Density-matrix bounds for triplet H₂AlB as its Al–H bonds stretch, (6e, 7o)

The model geometry, chosen for the triplet, is planar C2v, with these bond lengths in Å: Al–B 2.08; each Al–H 1.59. Angle: H1–Al–H2 125°. From there Al–H1 and Al–H2 are set to r = 1.4, 1.59, 1.9, 2.3, 2.7, 3.2 and 4 Å, the pieces moving rigidly. At each point H is the Coulomb Hamiltonian of 6 electrons in the 7 natural orbitals of a ³B₁ CASSCF/cc-pVDZ solution, with 7 inner orbitals (5 a₁, 1 b₁, 1 b₂) kept full. The orbitals are instead those of ³A₂ at 4 Å. This finite model is defined by its integrals in double precision, and its lower bounds say nothing about the continuum.

Orbitals at 1.59 Å (C2v labels; main atomic weights; outer means beyond the valence shells):
1 (a₁): σ(Al–H); H 1s 53%, Al 3s 30%
2 (b₂): σ(Al–H); H 1s 60%, Al 3p 39%
3 (a₁): on B; B 2p 70%, B 2s 24%
4 (b₁): π(Al–B); B 2p 83%, Al 3p 16%
5 (a₁): σ*(Al–H); H 1s 42%, Al 3s 41%
6 (b₂): σ*(Al–H); Al 3p 53%, H 1s 38%
7 (b₁): partly outer

E(r) is H's lowest triplet eigenvalue, in millihartree (mEh) from −267.622 hartree. The correlation energy will mean its depth below Φ, the high-spin determinant of these orbitals with most weight in that state. How do the lower bounds hold up along this path, and what do they prove about its shape?

Energy bounds are rounded outwards (lower ones down, upper ones up). The gaps and percentages that follow come from the printed numbers.

⟨H⟩ is linear in the one- and two-electron density matrices (the moments), so its minimum under conditions that every state obeys is a lower bound, here certified in interval arithmetic. The minimizing moments are called the optimum. With annihilators a, occupations n = a†a and their total N, ⟨B†B⟩ ≥ 0 for any linear combination B of monomials aa (D), a†a† (Q) or a†a (G). For aaa (T1) or a†aa (T2), the three-electron terms cancel in ⟨B†B + BB†⟩ ≥ 0. With S_z = S = 1, the sum rules are ⟨X(N↑ − 4)⟩ = ⟨X(N↓ − 2)⟩ = ⟨XS₊⟩ = 0 for X = 1 or a†a.

Full CI gives the trial state Ψ, which is numerically exact, so the gaps below are the lower bounds' own slack.
r | state | natural occupations | weight of Φ | correlation energy | E ≤
1.4 Å | ³B₁ | 1.98 1.98 1.00 1.00 0.02 0.01 0.00 | 0.98 | 27.9 | −5.477
1.59 Å | ³B₁ | 1.98 1.97 1.00 1.00 0.03 0.02 0.00 | 0.98 | 31.2 | −31.136
1.9 Å | ³B₁ | 1.96 1.95 1.00 1.00 0.06 0.03 0.01 | 0.95 | 42.0 | −4.801
2.3 Å | ³B₁ | 1.91 1.87 1.00 1.00 0.14 0.07 0.01 | 0.89 | 65.9 | 62.257
2.7 Å | ³B₁ | 1.84 1.69 1.01 1.00 0.31 0.13 0.02 | 0.76 | 107 | 118.653
3.2 Å | ³B₁ | 1.86 1.16 1.04 1.00 0.80 0.10 0.05 | 0.46 | 230 | 150.308
4 Å | ³A₂ | 1.87 1.05 1.00 1.00 0.96 0.07 0.06 | 0.26 | 307 | 150.887
At 3.2 Å and 4 Å, Φ is a poor reference. It may lie well above the Hartree–Fock determinant, which would make the relative gaps there look smaller.

Lower bounds, with each gap as a share of the correlation energy:
r | DQ | DQG | DQG+T1 | DQG+T1+T2
1.4 Å | −22.08 (60%) | −6.760 (4.6%) | −5.596 (0.43%) | −5.484 (0.025%)
1.59 Å | −47.19 (51%) | −32.413 (4.1%) | −31.262 (0.40%) | −31.143 (0.022%)
1.9 Å | −45.0 (96%) | −6.715 (4.6%) | −5.104 (0.72%) | −4.817 (0.038%)
2.3 Å | −67.3 (197%) | 58.68 (5.4%) | 61.375 (1.3%) | 62.191 (0.10%)
2.7 Å | −87 (192%) | 111.68 (6.5%) | 116.40 (2.1%) | 118.424 (0.21%)
3.2 Å | −88 (104%) | 141.36 (3.9%) | 146.67 (1.6%) | 149.977 (0.14%)
4 Å | −73 (73%) | 145.86 (1.6%) | 149.216 (0.54%) | 150.746 (0.046%)
mean seconds | 0.2 | 0.3 | 0.6 | 3.6

Next is the DQG optimum, uncertified. An eigenvalue is the least value of a condition's mean square over B with coefficients of norm 1 (– if above −10⁻⁵). At 3.2 Å and 4 Å another triplet is so close that the optimum may resemble a mixture of states.
r | DQG gap | largest difference from Ψ's occupations | T1 eigenvalue | T2 eigenvalue | gap closed by T1
1.4 Å | 1.283 | 0.0020 | −0.0020 | −0.0033 | 91%
1.59 Å | 1.277 | 0.0024 | −0.0021 | −0.0036 | 90%
1.9 Å | 1.914 | 0.0056 | −0.0041 | −0.0070 | 84%
2.3 Å | 3.577 | 0.016 | −0.0088 | −0.018 | 75%
2.7 Å | 6.973 | 0.041 | −0.023 | −0.033 | 68%
3.2 Å | 8.948 | 0.060 | −0.028 | −0.039 | 59%
4 Å | 5.027 | 0.030 | −0.025 | −0.036 | 67%

At 1.59 Å, Ψ has the leading weights |2211000⟩ 0.975, |1111110⟩ 0.0094, |2011200⟩ 0.0052 (digits are occupations of that point's natural orbitals, in order). The DQG optimum violates T1, for example on orbitals 1, 2 [σ(Al–H)], 5, 6 [σ*(Al–H)] and 7 [partly outer]. Take B₁ = a₇↑a₆↑a₂↓ and B₂ = a₇↑a₅↑a₁↓ (braces are anticommutators).
rounded mean of | Ψ | DQG
{B₁†, B₁} = n₂↓n₆↑n₇↑ + (1−n₂↓)(1−n₆↑)(1−n₇↑) = 1 − n₂↓ − n₆↑ − n₇↑ + n₂↓n₆↑ + n₂↓n₇↑ + n₆↑n₇↑ | 0.0081 | 0.0075
{B₂†, B₂} = n₁↓n₅↑n₇↑ + (1−n₁↓)(1−n₅↑)(1−n₇↑) | 0.0036 | 0.0016
{B₁†, B₂} = [n₇↑ + (1−n₇↑)]a†₂↓a†₆↑a₅↑a₁↓ = a†₂↓a†₆↑a₅↑a₁↓ | −0.0054 | −0.0043
In the last column the cross term's size exceeds the Cauchy–Schwarz limit √(0.0075×0.0016) = 0.0035. For B = B₁ + 2B₂, ⟨B†B + BB†⟩ = 0.0075 + 4×0.0016 − 4×0.0043 = −0.0033, against 0.0009 in Ψ. Alone, this 2×2 block gives E ≥ −32.384, closing 2.3% of the gap.

That optimum also violates T2, for example on orbitals 1, 2 [σ(Al–H)] and 5, 6 [σ*(Al–H)]. Take B₁ = a†₁↓a₅↓a₂↑ and B₂ = a†₁↓a₆↓a₁↑.
rounded mean of | Ψ | DQG
{B₁†, B₁} = (1−n₁↓)n₂↑n₅↓ + n₁↓(1−n₂↑)(1−n₅↓) = n₁↓ − n₁↓n₂↑ − n₁↓n₅↓ + n₂↑n₅↓ | 0.0063 | 0.0061
{B₂†, B₂} = n₁↑(1−n₁↓)n₆↓ + (1−n₁↑)n₁↓(1−n₆↓) | 0.0048 | 0.0029
{B₁†, B₂} = [(1−n₁↓) + n₁↓]a†₂↑a†₅↓a₆↓a₁↑ = a†₂↑a†₅↓a₆↓a₁↑ | −0.0050 | −0.0049
In the last column the cross term's size exceeds the Cauchy–Schwarz limit √(0.0061×0.0029) = 0.0042. For B = B₁ + B₂, ⟨B†B + BB†⟩ = 0.0061 + 0.0029 − 2×0.0049 = −0.0008, against 0.0011 in Ψ. Alone, this 2×2 block gives E ≥ −32.400, closing 1.0% of the gap.

At 3.2 Å, where the DQG gap is largest in mEh, Ψ has the leading weights |2211000⟩ 0.459, |2011200⟩ 0.272, |2021100⟩ 0.099. The DQG optimum violates T1, for example on orbitals 4 [π(Al–B)] and 7 [π*(Al–B)]. For B = a₇↑a₄↓a₄↑, {B†, B} = n₄↑n₄↓n₇↑ + (1−n₄↑)(1−n₄↓)(1−n₇↑) = 1 − n₄↑ − n₄↓ − n₇↑ + n₄↑n₄↓ + n₄↑n₇↑ + n₄↓n₇↑ has the mean 0.005 in Ψ, but −0.009 in that optimum. Alone, this inequality gives E ≥ 141.47, closing 1.2% of the gap.

That optimum also violates T2, for example on orbitals 4 [π(Al–B)], 6 [Al 3p] and 7 [π*(Al–B)]. Take B₁ = a†₇↓a₆↓a₄↑ and B₂ = a†₆↑a₇↑a₄↑.
rounded mean of | Ψ | DQG
{B₁†, B₁} = n₄↑n₆↓(1−n₇↓) + (1−n₄↑)(1−n₆↓)n₇↓ = n₇↓ + n₄↑n₆↓ − n₄↑n₇↓ − n₆↓n₇↓ | 0.053 | 0.073
{B₂†, B₂} = n₄↑(1−n₆↑)n₇↑ + (1−n₄↑)n₆↑(1−n₇↑) | 0.025 | −0.001
{B₁†, B₂} = [n₄↑ + (1−n₄↑)]a†₆↑a†₆↓a₇↓a₇↑ = a†₆↑a†₆↓a₇↓a₇↑ | 0.023 | 0.030
The last column's −0.001 for B₂ is already impossible, and the cross term makes it worse. For B = B₁ − 2B₂, ⟨B†B + BB†⟩ = 0.073 − 4×0.001 − 4×0.030 = −0.051, against 0.061 in Ψ. Alone, this 2×2 block gives E ≥ 141.43, closing 0.8% of the gap.

At 4 Å, Ψ has the leading weights |2111100⟩ 0.461, |2211000⟩ 0.256, |2011200⟩ 0.213. The DQG optimum violates T1, for example on orbitals 4 [π(Al–B)] and 7 [π*(Al–B)]. For B = a₇↑a₄↓a₄↑, {B†, B} = n₄↑n₄↓n₇↑ + (1−n₄↑)(1−n₄↓)(1−n₇↑) = 1 − n₄↑ − n₄↓ − n₇↑ + n₄↑n₄↓ + n₄↑n₇↑ + n₄↓n₇↑ has the mean 0.005 in Ψ, but −0.016 in that optimum. Alone, this inequality, the better of two tried, gives E ≥ 146.05, closing 3.8% of the gap.

One point's lower bound and another's upper bound enclose E(4 Å) − E(1.59 Å), which the trial energies put at 182.023.
conditions | at least | at most | width over that
DQG | 145.86 − (−31.136) = 176.996 | 150.887 − (−32.413) = 183.3 | 3.5%
DQG+T1 | 149.216 − (−31.136) = 180.352 | 150.887 − (−31.262) = 182.149 | 0.99%
DQG+T1+T2 | 150.746 − (−31.136) = 181.882 | 150.887 − (−31.143) = 182.03 | 0.081%
DQG proves that 1.59 Å is the lowest of these points in this orbital space, whereas DQ cannot rule out 1.9 Å, 2.3 Å, 2.7 Å, 3.2 Å or 4 Å.